A donor in a parabolic well and a parallel magnetic field

The confinement has ω_x = 0.5, and B = 0.2 lies along z. In effective atomic units and without spin, H = ½(p + A)² + 0.125x² − 1/r, with A = (0, 0.2x, 0). Enclose E, the lowest level with odd parity under (x, y) → (−x, −y) and even parity under z → −z, in the 3D continuum.

Bounds, including intermediate ones, are rounded outwards (lower ones down, upper ones up). Gaps and percentages come from the printed numbers.

Expanded, H = H₀ − 1/r with H₀ = ½p² + 0.145x² + 0.2x p_y. Its normal modes have Ω⁴ − 0.29Ω² = 0, or Ω = 0 and 0.5385, and motion along z is free. So its spectrum in the sector starts at E₀ ≈ 0.2693.

By the diamagnetic inequality, 0.47(p + A)² − 1/r ≥ −0.5/0.94. The rest of H is at least 0.0615, so E ≥ −0.4705. Giving 0.35p² to the attraction puts its level n = 2 at −0.125/0.7. Then H₀ − 0.35p² has Ω⁴ − 0.087Ω² = 0, or Ω = 0 and 0.29496, so it's at least 0.1474. Together, E ≥ −0.0312. From above, the trial function r e^(−λr) with nℓ, m = 2p, −1 has ⟨H⟩ = 0.5λ² − 0.5λ − 0.1 + 0.435/λ², and λ = 1.1 gives E ≤ 0.3146.

To prove E ≥ ε, show that H − ε has no negative eigenvalue. For a share t of the kinetic energy, write H − ε = [t(p² + λ²)/2 − 1/r] + W. The bracket is diagonal in the Sturmians, which are Coulomb functions with the common exponent λ and ⟨1/r⟩ = 1. Its entries are tλn − 1, with n = radial nodes + ℓ + 1, so only the first few are negative. If W ≥ 0, then W ≥ WP(PWP)⁻¹PW for any projector P (Aronszajn), and with P on a few Sturmians that leaves a finite matrix.

Now P takes all Sturmians with n ≤ N. The upper bound is Rayleigh–Ritz's in the same shells, with its own λ, and both are checked in interval arithmetic.
N | functions | λ | t | lower | upper | gap/binding | seconds, given λ
2 | 2 | 1.2 | 0.33 | −0.018 | 0.20 | 1.1 | 0.02
3 | 4 | 0.9 | 0.45 | 0.016 | 0.167 | 0.75 | 0.01
4 | 10 | 1.2 | 0.28 | 0.026 | 0.099 | 0.36 | 0.02
6 | 28 | 1.5 | 0.17 | 0.047 | 0.0776 | 0.15 | 0.02
8 | 60 | 1.5 | 0.16 | 0.0599 | 0.0715 | 0.058 | 0.03
11 | 140 | 1.5 | 0.16 | 0.0660 | 0.0695 | 0.017 | 0.09
15 | 336 | 1.5 | 0.158 | 0.06815 | 0.06870 | 0.0027 | 0.9
17 | 480 | 1.5 | 0.158 | 0.06840 | 0.06863 | 0.0011 | 3
With E₀ ≈ 0.269258, the binding energy obeys 0.20062 ≤ E₀ − E ≤ 0.20086, and relative gaps use its lower end. The earlier lower bounds fall short of the best upper one by 269% (diamagnetic inequality) and 50% (shared kinetic energy).

Keeping only the lowest angular momenta, at N = 11 and the same λ, with t searched afresh:
max ℓ | its weight in ψ at N = 17 (uncertified) | lower | upper
1 | 0.8635 | −0.010 | 0.156
3 | 0.1094 | 0.035 | 0.093
5 | 0.0210 | 0.054 | 0.0762
7 | 0.0046 | 0.0621 | 0.0712

The best Ritz function's moments (uncertified), with the first trial's in brackets, are ⟨1/r⟩ ≈ 0.358 (0.550), ⟨x²⟩ ≈ 0.967 (2.48), ⟨y²⟩ ≈ 9.86 (2.48), ⟨z²⟩ ≈ 3.59 (1.24) and ⟨L_z⟩ ≈ −0.138 (−1.00).

Other levels, bounded the same way:
sector | level | lower | upper | level − E ≥ | ≤
even m, even in z | 1 | −0.40485 | −0.40484 | −0.47348 | −0.47324
even m, odd in z | 1 | 0.08029 | 0.08095 | 0.01166 | 0.01255

Varying B:
B | E₀ | binding at least | at most
0.07 | 0.2524 | 0.18580 | 0.18623
0.14 | 0.2596 | 0.19223 | 0.19273
0.2 | 0.2693 | 0.20062 | 0.20086
0.28 | 0.2865 | 0.21474 | 0.21538